A one-dimensional cluster ABC with contact forces

The real line holds one particle A of mass 5, one particle B of mass 1 and one particle C of mass 3. H = Σpᵢ²/2mᵢ + Σgᵢⱼδ(xᵢ − xⱼ) over three pairs (ħ = 1), where g(AB) = −1, g(AC) = −2 and g(BC) = −1. Is ABC stable, and where is the bottom E of its spectrum?

Decimal bounds, including those on the margin of stability, are rounded outwards (lower ones down, upper ones up). Percentages come from the printed bounds.

A pair of reduced mass μ has the cusp exp(−κ|x|), with κ = −μg: κ(AB) = 1 × 5/6 = 5/6, κ(AC) = 2 × 15/8 = 15/4 and κ(BC) = 1 × 3/4 = 3/4. So AB is bound at −½ × 5/6 × 1 = −5/12, AC is bound at −½ × 15/4 × 2 = −15/4 and BC is bound at −½ × 3/4 × 1 = −3/8.

Hall–Post: the internal kinetic energy is the sum of the pairs' relative ones with weights (mᵢ + mⱼ)/9, and each weight divides that pair's energy. That gives E ≥ −(5/12)/(2/3) − (15/4)/(8/9) − (3/8)/(4/9) = −91/16 = −5.6875.

Barta: E is at least the least Hψ/ψ of any positive ψ. The product ψ of the three cusps cancels every δ, and decays in each gap at the rate a = Σκ of the pairs spanning it. With vᵢ = −∂ᵢ ln ψ/mᵢ, the three orderings up to reflection have
ordering | a | v | Hψ/ψ = −Σ½mv² | probability
ABC | 55/12, 9/2 | −11/12, 1/12, 3/2 | −605/288 − 1/288 − 27/8 = −263/48 | 19/128
ACB | 55/12, 19/12 | −11/12, 1, 19/12 | −605/288 − 3/2 − 361/288 = −233/48 | 27/64
BAC | 19/12, 9/2 | −19/12, −7/12, 3/2 | −361/288 − 245/288 − 27/8 = −263/48 | 55/128
The least value, in ABC and BAC, proves E ≥ −263/48 ≥ −5.4792. The probabilities go as 1/Πa, and averaging gives E ≤ −8011/1536 ≤ −5.2154.

The v need not be a gradient. Squaring ∂ᵢ + mᵢvᵢ proves E ≥ −max Σ½mv² whenever the separation speeds of two neighbours, before and after their exchange, add up to at least −2g: 2 for AB, 4 for AC and 2 for BC. The optimum rounds to this, with v reversed and negated in mirror images.
ordering | v | Σ½mv²
ABC | −0.89, 0.1, 1.46 | 5.18265
ACB | −0.95, 1.03, 1.67 | 5.24205
BAC | −1.57, −0.56, 1.46 | 5.21385
In BAC, for instance, BA has 1.01 + 0.99 = 2 with ABC and AC has 2.02 + 1.98 = 4 with BCA. Hence E ≥ −5.24205.

For an upper bound, let the rate in a gap depend freely on the two groups that it separates: a = 4.6 for A–BC, 1.6 for B–AC and 4.4 for C–AB.
ordering | probability | v | Σ½mv² | contacts Σga
ABC | 0.1509 | −0.92, 0.2, 22/15 | 5.363 | −4.6 − 4.4 = −9
ACB | 0.4151 | −0.92, 1, 1.6 | 4.896 | −9.2 − 1.6 = −10.8
BAC | 0.4340 | −1.6, −0.56, 22/15 | 5.291 | −1.6 − 8.8 = −10.4
The unrounded entries give E ≤ −5.2170, and sums of 3, 8 and 24 such functions give −5.2179, −5.2184 and −5.2186 (0.47 s).

Against E ≤ −5.2186, relative gaps are 9.0% for Hall–Post, 5.0% for Barta and 0.036% for the unrounded v, whose bound is −5.2205 (9 ms). Uncertified, the optimum's multipliers (and the trial state) give probability 0.440 (0.437) to BAC, 0.406 (0.412) to ACB and 0.154 (0.151) to ABC, while ⟨δ⟩ is 1.38 (1.39) for AB, 3.85 (3.85) for AC and 1.35 (1.34) for BC.

Thresholds are −15/4 for B + AC, −5/12 for C + AB and −3/8 for A + BC. So ABC is stable, by at least 1.4686 and at most 1.4705, against B + AC.